He₆¹¹⁺ as an even chain of six: a lower bound from the local energy of a combination of Slater functions

An electron moves around these fixed nuclei, with positions (x, y, z) in bohr:
  1: charge 2 at (0, 0, −2)
  2: charge 2 at (0, 0, −1.2)
  3: charge 2 at (0, 0, −0.4)
  4: charge 2 at (0, 0, 0.4)
  5: charge 2 at (0, 0, 1.2)
  6: charge 2 at (0, 0, 2)
E is the ground-state energy. In atomic units, without the constant repulsion between the nuclei, H = −∇²/2 + V, where V is the sum over the nuclei of −(charge)/(distance from the nucleus). Write Δ for ∇².
A variational calculation with many Gaussians gives E ≈ −10.657 (computed). The task is to prove a lower bound without a basis set.

Terms that are alike share a coefficient, and are written as sums:
  Σ is over all the nuclei
  Σ_B is over nuclei 2 and 5
  Σ_C is over nuclei 3 and 4
  Σ_K is over the pairs (1, 2) and (6, 5), 0.80 apart
  Σ_L is over the pairs (2, 3) and (5, 4), 0.80 apart
  Σ_M is over the pair (3, 4), 0.80 apart
Inside a sum, a is the electron's distance from the first nucleus and b from the second. So |∇a| = 1 and Δa = 2/a, and c = ∇a·∇b is the cosine of the angle between the directions to the two nuclei. Also r² = x² + y² + z².

For a positive function P, which may have cusps but no kink across a surface, the local energy of φ = P is
  W = Hφ/φ = V − ΔP/(2P).
For any state ψ, integration by parts gives ⟨ψ|H − W|ψ⟩ = ∫|∇ψ − ψ∇φ/φ|²/2 ≥ 0, so E ≥ inf W (Barta's inequality). If P is a linear combination of fixed functions, W ≥ a given bound is one linear constraint on the coefficients for each point, so the best bound comes from linear programs, and needs no integrals. Only a few constraints are active. Adding a multiple of f to P changes W at the rate ((V − W)f − Δf/2)/P. The sum of these rates, weighted by the active constraints' Lagrange multipliers, is the rate at which the best bound starts to change, so it gives the coefficient's sign. The exception is an f that outgrows P far away, as a negative coefficient would then make P negative. Limits are for ε → 0⁺. Where W diverges, the constraint is that its leading coefficient is not negative, and the rates are those of that coefficient. The rates use the printed coefficients. Multipliers and optimized values are only computed. The multipliers add up to 1, apart from those where W diverges, and negligible ones are left out. “Proved” means that P > 0 and W ≥ the bound were verified for all configurations by interval arithmetic on boxes, with 1/r as a coordinate far away, and with each pole bounded through its coefficient. Proved bounds are rounded down, and the gaps and their percentages come from the bounds and E as printed.

Far away, W tends to −k²/2 if P falls off as exp(−kr), so the bound can only approach E if k ≤ √(−2E) ≈ 4.62. Start with equal orbitals on all the nuclei, P = Σ(exp(−4a)). At a nucleus, W has a pole with coefficient 4/P minus the charge. For one nucleus of each kind:
  nucleus 1: P ≈ 1.042, coefficient 1.839
  nucleus 2: P ≈ 1.083, coefficient 1.693
  nucleus 3: P ≈ 1.085, coefficient 1.687
No pole is negative, and E ≥ −13.7 is proved, which leaves a gap of 3.0 to the computed E. W is lowest at (0, 0, 0), 0.40 from nuclei 3 and 4, which is constraint (1).

Each new term comes from a scan of simple ones, with exponents and constants sized from the variational calculation. Every candidate in turn is added, with all the coefficients roughly optimized, and is set aside if that fails or makes them very large. One of the rest is picked by how close its bound comes to the computed E, with a penalty for a long formula. The other candidates shown are sampled afterwards, favouring those that gain, but leaving out any that beat it or nearly tie. Pairs of the candidates shown are tried too, though some may be skipped. A pair is kept only if it looks clearly better than those tried that include the term picked and have no tiny coefficient. The search also tries dropping a term that it added earlier. These tries are reported only when they are adopted.

Round 1. About 100 candidates are tried for a term βf, including these:
  f = Σ_M(exp(−3.2a − 0.8b) + exp(−0.8a − 3.2b)), Δf = Σ_M((−6.4/a − 1.6/b + 0.64(17 + 8c)) exp(−3.2a − 0.8b) + (−1.6/a − 6.4/b + 0.64(17 + 8c)) exp(−0.8a − 3.2b)).
  f = Σ_C(a² exp(−6a)), Δf = Σ_C((6 − 36a + 36a²) exp(−6a)).
  f = Σ_M(ab exp(−2a − 2b)), Δf = Σ_M((2a/b + 2b/a − 8a − 8b + 2c + 8ab − 4ac − 4bc + 8abc) exp(−2a − 2b)). It outgrows P far away, so β ≥ 0.
  f = Σ_M(exp(−2a − 2b)), Δf = Σ_M((−4/a − 4/b + 8 + 8c) exp(−2a − 2b)).
  f = Σ_K(a² exp(−4b)), Δf = Σ_K((6 − 8a²/b + 16a² − 16ac) exp(−4b)). It outgrows P far away, so β ≥ 0.
With all the coefficients optimized again:
  f | rate at (1) | best β | bound
  Σ_M(exp(−3.2a − 0.8b) + exp(−0.8a − 3.2b)) | 5.2 | 0.054 | −13.34
  Σ_C(a² exp(−6a)) | 0.45 | 5.0 | −12.47
  Σ_M(ab exp(−2a − 2b)) | 0.16 | 6.3 | −13.03
  Σ_M(exp(−2a − 2b)) | 4.0 | 0.070 | −13.34
  Σ_K(a² exp(−4b)) | −0.49 | no gain (meaning under about 1% of what is left to gain)
Keep Σ_C(a² exp(−6a)), so that P = Σ(exp(−4a)) + β Σ_C(a² exp(−6a)).
With β = 5, E ≥ −12.48 is proved, which leaves a gap of 1.8.
At the optimum, the active constraints are:
  (1) (1.33, 0, 0), 1.4 from nuclei 3 and 4: multiplier 0.69
  (2) (0, 0, 0.82), 0.38 from nucleus 5: multiplier 0.31

Round 2. About 100 candidates are tried for a term γf, including these:
  f = Σ_M((a − b) exp(−4a) + (b − a) exp(−4b)), Δf = Σ_M((2/a − 2/b − 16 + 8b/a + 16a − 16b + 8c) exp(−4a) + (−2/a + 2/b − 16 + 8a/b − 16a + 16b + 8c) exp(−4b)).
  f = Σ_B(a² exp(−4a)), Δf = Σ_B((6 − 24a + 16a²) exp(−4a)). It outgrows P far away, so γ ≥ 0.
  f = Σ_B(a² exp(−6a)), Δf = Σ_B((6 − 36a + 36a²) exp(−6a)).
  f = Σ_B(a exp(−4a)), Δf = Σ_B((2/a − 16 + 16a) exp(−4a)). It outgrows P far away, so γ ≥ 0.
  f = Σ_K(exp(−2a − 2b)/(a + b)), Δf = Σ_K((−4/(a(a + b)) − 4/(b(a + b)) + 8(1 + c)/(a + b) − 2/(a(a + b)²) − 2/(b(a + b)²) + 8(1 + c)/(a + b)² + 4(1 + c)/(a + b)³) exp(−2a − 2b)).
  f = Σ_L((a + b) exp(−2a − 2b)), Δf = Σ_L((2/a + 2/b − 16 − 4a/b − 4b/a + 8a + 8b − 8c + 8ac + 8bc) exp(−2a − 2b)). It outgrows P far away, so γ ≥ 0.
  f = Σ_C(a exp(−10a)), Δf = Σ_C((2/a − 40 + 100a) exp(−10a)).
With all the coefficients optimized again:
  f | rates at (1), (2) | weighted sum | best γ | bound
  Σ_M((a − b) exp(−4a) + (b − a) exp(−4b)) | 0.37, −0.33 | 0.15 | 0.21 | −12.45
  Σ_B(a² exp(−4a)) | 1.2, −0.000062 | 0.83 | 0.77 | −12.20
  Σ_B(a² exp(−6a)) | −0.031, 0.18 | 0.034 | 1.5 | −12.44
  Σ_B(a exp(−4a)) | 0.36, 0.58 | 0.43 | 1.8 | −12.13
  Σ_K(exp(−2a − 2b)/(a + b)) | −0.016, −0.46 | −0.15 | no gain
  Σ_L((a + b) exp(−2a − 2b)) | 2.1, 0.32 | 1.5 | 0.98 | −12.21
  Σ_C(a exp(−10a)) | −0.0056, −0.14 | −0.047 | −2.2 | −12.37
Keep Σ_B(a exp(−4a)), so that P = Σ(exp(−4a)) + β Σ_C(a² exp(−6a)) + γ Σ_B(a exp(−4a)).
With γ = 1.7 and β = 6, E ≥ −12.16 is proved, which leaves a gap of 1.5.

Round 3. So far k = 4. Try other values in P = Σ(exp(−ka)) + β Σ_C(a² exp(−6a)) + γ Σ_B(a exp(−ka)), optimizing the coefficients for each:
  k = 3.3: −11.99
  k = 3.6: −11.87
  k = 4: −12.13
  k = 4.3: −12.78
  k = 4.6: −13.49
Keep k = 3.6, so that P = Σ(exp(−3.6a)) + β Σ_C(a² exp(−6a)) + γ Σ_B(a exp(−3.6a)).
With γ = 0.8 and β = 5.4, E ≥ −11.89 is proved, which leaves a gap of 1.2.
At the optimum, the active constraints are:
  (1) (0, 0, 0.8), 0.40 from nuclei 4 and 5: multiplier 0.53
  (2) (0, 0, 0.215), 0.19 from nucleus 4: multiplier 0.31
  (3) (0, 0, 0), 0.40 from nuclei 3 and 4: multiplier 0.16

Round 4. About 100 candidates are tried for a term δf, including these:
  f = Σ_L(ab exp(−5a − 5b)), Δf = Σ_L((2a/b + 2b/a − 10a(2 + c) − 10b(2 + c) + 2c + 50ab(1 + c)) exp(−5a − 5b)).
  f = Σ_L(exp(−3a − 3b)), Δf = Σ_L((−6/a − 6/b + 18 + 18c) exp(−3a − 3b)).
  f = Σ_K((a² − b²) exp(−6a)), Δf = Σ_K((−36a + 12b²/a + 36a² − 36b² + 24bc) exp(−6a)).
  f = Σ_K(exp(−3.6a)/(2 + b)), Δf = Σ_K((−7.2/(a(2 + b)) + 12.96/(2 + b) − 2/(b(2 + b)²) + 7.2c/(2 + b)² + 2/(2 + b)³) exp(−3.6a)).
  f = Σ_B(a exp(−10a)), Δf = Σ_B((2/a − 40 + 100a) exp(−10a)).
With all the coefficients optimized again:
  f | rates at (1), (2), (3) | weighted sum | best δ | bound
  Σ_L(ab exp(−5a − 5b)) | 0.069, 0.00077, −0.0059 | 0.036 | 5.3 | −11.69
  Σ_L(exp(−3a − 3b)) | 1.6, −0.29, −0.28 | 0.71 | 0.21 | −11.73
  Σ_K((a² − b²) exp(−6a)) | −0.013, −0.0012, −0.00068 | −0.0074 | no gain
  Σ_K(exp(−3.6a)/(2 + b)) | −0.061, −0.011, −0.0062 | −0.037 | −0.86 | −11.84
  Σ_B(a exp(−10a)) | −0.10, −0.0025, −0.00081 | −0.054 | −1.9 | −11.79
Keep Σ_L(ab exp(−5a − 5b)), so that P = Σ(exp(−3.6a)) + β Σ_C(a² exp(−6a)) + γ Σ_B(a exp(−3.6a)) + δ Σ_L(ab exp(−5a − 5b)).
With δ = 5, γ = 0.1 and β = 5.7, E ≥ −11.71 is proved, which leaves a gap of 1.1.
At the optimum, the active constraints are:
  (1) (0, 0, 0), 0.40 from nuclei 3 and 4: multiplier 0.39
  (2) (0, 0, 1.6), 0.40 from nuclei 5 and 6: multiplier 0.29
  (3) (0, 0, 0.215), 0.19 from nucleus 4: multiplier 0.27
  (4) (0, 0, 0.8), 0.40 from nuclei 4 and 5: multiplier 0.05

Round 5. About 100 candidates are tried for a term ηf, including these:
  f = Σ_L(exp(−3.6a − 1.8b)), Δf = Σ_L((−7.2/a − 3.6/b + 3.24(5 + 4c)) exp(−3.6a − 1.8b)).
  f = Σ_K(exp(−3.6a − 1.8b)), Δf = Σ_K((−7.2/a − 3.6/b + 3.24(5 + 4c)) exp(−3.6a − 1.8b)).
  f = r² exp(−3.6√(0.3 + r²)), Δf = (6 + 12.96r⁴/(0.3 + r²) + 3.6r⁴/((0.3 + r²)√(0.3 + r²)) − 25.2r²/√(0.3 + r²)) exp(−3.6√(0.3 + r²)). It outgrows P far away, so η ≥ 0.
  f = Σ_M(exp(−3.6b)/(2 + a) + exp(−3.6a)/(2 + b)), Δf = Σ_M((−7.2/(a(2 + b)) + 12.96/(2 + b) − 2/(b(2 + b)²) + 7.2c/(2 + b)² + 2/(2 + b)³) exp(−3.6a) + (−7.2/(b(2 + a)) + 12.96/(2 + a) − 2/(a(2 + a)²) + 7.2c/(2 + a)² + 2/(2 + a)³) exp(−3.6b)).
  f = Σ_B(a² exp(−3.6a)), Δf = Σ_B((6 − 21.6a + 12.96a²) exp(−3.6a)). It outgrows P far away, so η ≥ 0.
  f = Σ_M(exp(−0.72a − 2.88b) + exp(−2.88a − 0.72b)), Δf = Σ_M((−1.44/a − 5.76/b + 0.5184(17 + 8c)) exp(−0.72a − 2.88b) + (−5.76/a − 1.44/b + 0.5184(17 + 8c)) exp(−2.88a − 0.72b)).
With all the coefficients optimized again:
  f | rates at (1), (2), (3), (4) | weighted sum | best η | bound
  Σ_L(exp(−3.6a − 1.8b)) | −0.21, −0.34, −0.28, 1.6 | −0.18 | −0.21 | −11.66
  Σ_K(exp(−3.6a − 1.8b)) | −0.0038, 2.2, −0.0072, −0.11 | 0.63 | 0.036 | −11.67
  r² exp(−3.6√(0.3 + r²)) | −0.62, −0.032, −0.37, −0.024 | −0.35 | no gain
  Σ_M(exp(−3.6b)/(2 + a) + exp(−3.6a)/(2 + b)) | 0.37, −0.047, 1.5, −0.29 | 0.52 | 0.97 | −11.48
  Σ_B(a² exp(−3.6a)) | −0.18, −0.042, −0.36, −0.12 | −0.19 | no gain
  Σ_M(exp(−0.72a − 2.88b) + exp(−2.88a − 0.72b)) | 2.1, −0.11, 2.9, −0.66 | 1.5 | 0.71 | −11.30
Keep Σ_M(exp(−0.72a − 2.88b) + exp(−2.88a − 0.72b)), so that P = Σ(exp(−3.6a)) + β Σ_C(a² exp(−6a)) + γ Σ_B(a exp(−3.6a)) + δ Σ_L(ab exp(−5a − 5b)) + η Σ_M(exp(−0.72a − 2.88b) + exp(−2.88a − 0.72b)).
With η = 0.7, δ = 17, γ = 1 and β = 4, E ≥ −11.32 is proved, which leaves a gap of 0.66.

So far, P = Σ(exp(−3.6a)) + 4 Σ_C(a² exp(−6a)) + Σ_B(a exp(−3.6a)) + 17 Σ_L(ab exp(−5a − 5b)) + 0.7 Σ_M(exp(−0.72a − 2.88b) + exp(−2.88a − 0.72b))
gives E ≥ −11.32. The gap is 6.2% of the binding energy, −E.

The search went further. Those steps are left out, as each gained little or was not proved, but they did lead to a better bound. The best one proved is E ≥ −11.23, which leaves a gap of 0.57, and comes from
  P = Σ(exp(−3.6a)) + 2.9 Σ_C(a² exp(−6a)) + 1.2 Σ_B(a exp(−3.6a)) + 3 Σ_L(ab exp(−5a − 5b)) + Σ_M(exp(−0.72a − 2.88b) + exp(−2.88a − 0.72b)) + 0.5 Σ_L((b − a) exp(−3.6b)).